Two unequal rooms joined by two doors

The hard box 0 < x < 12, 0 < y < 8 has a thin hard wall at x = 9, open for 0 < y < 3 and 6 < y < 7. Bound the lowest levels of the continuum −∇².

Bounds, including those on the lowest level's shift, are rounded outwards (lower ones down, upper ones up). Gaps, percentages and the shift come from the printed numbers.

Without the wall, the first levels are 13π²/576 = 0.2228 and 25π²/576 = 0.4284. With the doors shut, the first is 145π²/5184 = 0.27606. At energy E, the mode sin qy with q = mπ/8 has κ = √(q² − E), and with unit value at the wall and zero at both ends, its slope drops there by D = κ(coth 9κ + coth 3κ).

Weinstein's method lowers the levels by relaxing ψ = 0 on the wall to the single condition ∫gψ dy = 0. Take g = 12 on (3, 3.25), 4 on (3.25, 5.75), 5 on (5.75, 6), 4 on (7, 7.25) and 1 on (7.25, 8), so that G = ∫g sin qy dy = [12 cos(3q) − 8 cos(13q/4) + cos(23q/4) − 5 cos(6q) + 4 cos(7q) − 3 cos(29q/4) − cos(8q)]/q. At E = 0.271:

m | κ | D | G | G²/D ≤
1 | 0.34174176i | −4.969 | 13.614 | −37.29
2 | 0.5881 | 1.212 | −3.431 | 9.72
3 | 1.0568 | 2.117 | −5.249 | 13.02
4 | 1.482 | 2.964 | −0.722 | 0.18
5 | 1.89323 | 3.787 | 1.377 | 0.51
6 | 2.298 | 4.596 | 1.798 | 0.71
7 | 2.699 | 5.398 | 3.014 | 1.69
8 | 3.098 | 6.196 | −4.302 | 2.99
9 | 3.4957 | 6.991 | −0.758 | 0.09
10 | 3.8923 | 7.785 | −0.275 | 0.01

The later terms add at most 5.09, for a total of at most −3.28. A negative total means that the constraint removes the one level below E, so λ₁ ≥ 0.271. From above, let ψ solve −∇²ψ = Eψ in each room. Across the doors it is piecewise linear, with 0 at the ends and 3 at 1.5, 3 at 2.5 and 1 at 6.5. Its transform is F = [2 sin(3q/2) + 6 sin(5q/2) − 6 sin(3q) − 2 sin(6q) + 4 sin(13q/2) − 2 sin(7q)]/q². At E = 0.273:

m | κ | D | F | F²D ≤
1 | 0.3446555i | −8.473 | 3.887 | −128.0
2 | 0.5864 | 1.209 | 4.648 | 26.2
3 | 1.056 | 2.116 | 4.387 | 40.8
4 | 1.4814 | 2.963 | 0.950 | 2.7
5 | 1.8927 | 3.785 | −0.740 | 2.1
6 | 2.2975 | 4.595 | −1.145 | 6.1
7 | 2.699 | 5.398 | −0.867 | 4.1
8 | 3.098 | 6.196 | 0.811 | 4.1
9 | 3.4955 | 6.991 | 0.259 | 0.5
10 | 3.892 | 7.784 | 0.214 | 0.4

The later terms add at most 12.6, for a total of at most −28.4. This has the sign of ∫|∇ψ|² − Eψ², so λ₁ ≤ 0.273. With several functions of each kind the sums become matrices, whose negative eigenvalues count the levels. The first row below starts afresh, with a constant g on each piece of wall and a single hat function in each door, and later rows subdivide these, most finely near the wall's tips.

functions g, ψ | λ₁ | λ₂ | λ₃ | λ₄ | λ₁'s gap/shift | time
2, 2 | 0.2703 to 0.2732 | 0.599 to 0.626 | 0.702 to 0.730 | 0.87 to 1.01 | 66% | 0.1 s
9, 6 | 0.27148 to 0.27194 | 0.6145 to 0.6175 | 0.7252 to 0.7268 | 0.956 to 0.971 | 11% | 0.2 s
18, 14 | 0.27162 to 0.27174 | 0.6154 to 0.6162 | 0.7257 to 0.7262 | 0.9606 to 0.9639 | 2.7% | 0.2 s
37, 32 | 0.2716732 to 0.2716824 | 0.6157 to 0.6158 | 0.7259 to 0.7260 | 0.9618 to 0.9621 | 0.21% | 0.4 s

The shift of λ₁ from the shut room is 0.004377 to 0.004387, and the table divides by the first. That is 8.2% of what removing the wall would give, with 50% of it open.